Squares of differential operators for a quartic dispersion

(a) On the line, with p = −i d/dx, let H = p⁴ + (1/2)px²p + 2x⁴ − x². Enclose E₀, the infimum of ⟨H⟩.
(b) As in (a), with H = p⁴ + (1/2)px²p + 2x⁴ − 3x².

Bounds are rounded outwards (lower ones down, upper ones up). Gaps and percentages come from the rounded numbers as printed.

(a) H is real, so take ψ real. Products are reduced by parts: ∫fψψ′ = −½∫f′ψ², ∫fψ′ψ″ = −½∫f′ψ′² and ∫fψψ″ = ∫(½f″ψ² − fψ′²).

The squares
  ‖ψ″ − (1/4)x²ψ + (5/8)ψ‖² = ⟨p⁴ + (1/2)px²p − (5/4)p² + (1/16)x⁴ − (5/16)x² − 7/64⟩
  (31/16)‖x²ψ − (1/2)ψ‖² = ⟨(31/16)x⁴ − (31/16)x² + 31/64⟩
  (5/4)‖ψ′ + xψ‖² = ⟨(5/4)p² + (5/4)x² − 5/4⟩
add up to ⟨H − 7/8⟩, so E₀ ≥ 7/8 = 0.875.

Mixing xψ′ into the squares does better:
  ‖ψ″ + (7/5)x²ψ + (9/5)xψ′ + (21/25)ψ‖² = ⟨p⁴ + (11/25)px²p − (87/25)p² + (49/25)x⁴ − (651/125)x² + 1246/625⟩
  (1/25)‖x²ψ + xψ′ − (2/5)ψ‖² = ⟨(1/25)px²p + (1/25)x⁴ − (19/125)x² + 14/625⟩
  (1/50)‖xψ′ + (6/5)ψ‖² = ⟨(1/50)px²p + 3/625⟩
  (87/25)‖ψ′ + (97/87)xψ‖² = ⟨(87/25)p² + (9409/2175)x² − 97/25⟩
  (74/2175)‖xψ‖² = ⟨(74/2175)x²⟩
These add up to ⟨H − 1162/625⟩, so E₀ ≥ 1162/625 > 1.859.

The state e^(−5x²/8) has ⟨p⁴⟩ = 75/64, ⟨px²p⟩ = 3/4, ⟨x⁴⟩ = 12/25 and ⟨x²⟩ = 2/5, so E₀ ≤ 75/64 + 3/8 + 24/25 − 2/5 = 3371/1600 < 2.107.

The state (1 + x²/3)e^(−5x²/6) has ⟨p⁴⟩ = 1475/1476, ⟨px²p⟩ = 131/164, ⟨x⁴⟩ = 423/820 and ⟨x²⟩ = 35/82, so E₀ ≤ 1475/1476 + 131/328 + 423/410 − 35/82 = 29573/14760 < 2.004.

So 1.859 ≤ E₀ ≤ 2.004, a gap of 7.9% of the height above the least value of H's Weyl symbol (1.84). Numerically (uncertified) E₀ ≈ 1.9677. On the same scale the lower bounds 0.875 and 1.859 miss it by 59% and 5.9%, and the upper bounds 2.107 and 2.004 by 7.6% and 2.0%.

(b) The squares
  ‖ψ″ − (1/4)x²ψ + (2/3)ψ‖² = ⟨p⁴ + (1/2)px²p − (4/3)p² + (1/16)x⁴ − (1/3)x² − 1/18⟩
  (31/16)‖x²ψ − (24/31)ψ‖² = ⟨(31/16)x⁴ − 3x² + 36/31⟩
  (4/3)‖ψ′ + (1/2)xψ‖² = ⟨(4/3)p² + (1/3)x² − 2/3⟩
add up to ⟨H + 245/558⟩, so E₀ ≥ −245/558 > −0.440.

Mixing xψ′ into the squares does better:
  ‖ψ″ + (7/5)x²ψ + (9/5)xψ′ + (2/3)ψ‖² = ⟨p⁴ + (11/25)px²p − (47/15)p² + (49/25)x⁴ − (427/75)x² + 92/45⟩
  (1/25)‖x²ψ + (7/6)xψ′ − (5/6)ψ‖² = ⟨(49/900)px²p + (1/25)x⁴ − (31/150)x² + 1/15⟩
  (1/180)‖xψ′ + ψ‖² = ⟨(1/180)px²p⟩
  (47/15)‖ψ′ + (45/47)xψ‖² = ⟨(47/15)p² + (135/47)x² − 3⟩
  (13/470)‖xψ‖² = ⟨(13/470)x²⟩
These add up to ⟨H − 8/9⟩, so E₀ ≥ 8/9 > 0.888.

The state e^(−x²/2) has ⟨p⁴⟩ = 3/4, ⟨px²p⟩ = 3/4, ⟨x⁴⟩ = 3/4 and ⟨x²⟩ = 1/2, so E₀ ≤ 3/4 + 3/8 + 3/2 − 3/2 = 9/8 = 1.125.

The state (1 + 2x²/5)e^(−4x²/5) has ⟨p⁴⟩ = 336/415, ⟨px²p⟩ = 273/332, ⟨x⁴⟩ = 13425/21248 and ⟨x²⟩ = 635/1328, so E₀ ≤ 336/415 + 273/664 + 13425/10624 − 1905/1328 = 55773/53120 < 1.050.

So 0.888 ≤ E₀ ≤ 1.050, a gap of 8.6% of the height above the least value of H's Weyl symbol (1.88). Numerically (uncertified) E₀ ≈ 1.0040. On the same scale the lower bounds −0.440 and 0.888 miss it by 77% and 6.2%, and the upper bounds 1.125 and 1.050 by 6.4% and 2.4%.